Bosons with pair hopping on the two-leg ladder at filling 1

Each site of the infinite two-leg ladder holds any number of bosons, n = b†b. A site has 2 leg bonds and 1 rung bond.
H = −Σ_leg K_ij − ½ Σ_rung K_ij + Σ u_i, with K_ij = b_i†b_j + (2/3)b_i†²b_j² + h.c. and u = 6n(n − 1).
Bound e, the lowest energy per site at mean density ⟨n⟩ = 1.

Bounds and percentage ranges are rounded outwards (lower ends down, upper ends up). Gaps and other percentages come from the printed numbers.

Anderson's bound writes H as a sum of overlapping cluster Hamiltonians h, each at least its lowest level. A chemical potential handles the density: replacing u by v = u − 0.3n shifts e by −0.3. Each h conserves N = Σ n, so small N can be diagonalized (levels at or near the minimum are rounded down, to certified floors). For the tail of large N, h is bounded by a sum of one-site floors, since K_ij ≤ κ_i + κ_j with κ = (1/3)n + (2/3)n².
A leg bond has h = −K₁₂ + 0.4(v₁ + v₂). On |1, 1⟩, |2, 0⟩ (symmetrized) it is [−0.24, −2; −2, 242/75]. For N = 0…2 the lowest levels are 0, −1.12, −1.1533. For whole n the floor is (26/15)n² − (214/75)n ≥ 2n − 3.12 on each end, so h ≥ 2N − 6.24, which is at least −0.24 from N = 3 on.
A rung bond has 1/2 times the h of a leg bond.
So e ≥ 0.3 − 1.1533 + 1/2 × (−0.5767) ≥ −1.142.

Trial states bound e from above. The best Gutzwiller product of one-site states that was found has probabilities P(0), P(1), … ≈ 0.089, 0.826, 0.080, 0.005, <0.001, … with |⟨b⟩| = 0.67. From its unrounded amplitudes, on-site energy 1.1293 and hopping −1.2501 give e ≤ −0.120. Products of clusters of 2 sites, holding 1/2 of the leg bonds, give −0.228. A pair gas starts from n = 1 everywhere, with energy 0. Exciting a bond to (|2, 0⟩ + |0, 2⟩)/√2 costs Δ = 12, with matrix element τ = 2 and 1 on leg and rung bonds. Let ψ be the square root of a distribution that excites disjoint bonds with weight y² each, y = 0.15 and 0.075. As ψ ≥ 0 and no off-diagonal element of H is positive, other hops can be dropped, and a bond that is excited with probability w adds at most w(Δ − 2τ/y). The monomer–dimer recursion gives w ≥ 0.02087 and 0.005136. With 1 and 1/2 bonds per site that adds at most −0.343, so e ≤ −0.343. Matrix-product states of bond dimension 2, 4, 8 and 12 give −0.181, −0.355, −0.450 and −0.461.

In the table, a cluster's bonds first have equal weights within a class, each with its share of its ends. Then each u, n and bond gets its own weight. The chemical potential is optimized for every entry. Sectors up to the listed N are certified one by one, on symmetric states, which hold the lowest level by Perron–Frobenius. A star is all the bonds at one site. A double star is a bond and every bond that touches it. 'With all neighbours' adds every adjacent site, and all bonds among them. A ball of radius 2 has the sites within two steps of one, and their bonds. An asterisk means that the tail's floor is reached, so a higher N could do better. Gaps from the reweighted bounds to −0.461 are relative to T = 1.12, the size of the hopping energy in the matrix-product state.
clusters | sites | N ≤ | states in the largest sector | e ≥ (equal) | e ≥ (reweighted) | gap | seconds
bonds | 2, 2 | 24 | 13 | −1.142 | −1.142 | 61% | 0.1
stars | 4 | 16 | 525 | −0.712 | −0.663* | 18% | 0.8
4-rings | 4 | 8 | 45 | −0.835 | −0.835 | 33% | 0.03
double stars | 6, 6 | 23 | 49140 | −0.646 | −0.567 | 9.5% | 31
two 4-rings on one bond | 6 | 11 | 1120 | −0.634 | −0.593 | 12% | 0.3
bonds with all neighbours | 6, 6 | 17 | 13167 | −0.638 | −0.567 | 9.5% | 7
balls of radius 2 | 8 | 17 | 173547 | −0.576 | −0.525* | 5.7% | 92
4-rings with all neighbours | 8 | 17 | 86526 | −0.576 | −0.524* | 5.6% | 26

For the 4-rings with all neighbours, leaving the weights of n, of u or of the bonds unoptimized gives −0.554, −0.572 or −0.571. With all weights free, also making equivalent sites agree on every P(n) up to n = 4 gives −0.523. Thus −0.523 ≤ e ≤ −0.461, and the Gutzwiller bound is too high by 30% to 36% of T.

With the hopping scaled by s, using reweighted two 4-rings on one bond:
s | e ≥ | Gutzwiller e ≤ | its largest |⟨b⟩|
1/4 | −0.026 | 0.000 | 0
1/2 | −0.114 | 0.000 | 0
3/4 | −0.291 | 0.000 | 0
5/4 | −1.054 | −0.568 | 0.85
As e is concave in s, the true hopping energy at s = 1 is at least (−1.054 + 0.461)/0.25 = −2.372 and at most (−0.461 + 0.114)/0.5 = −0.694.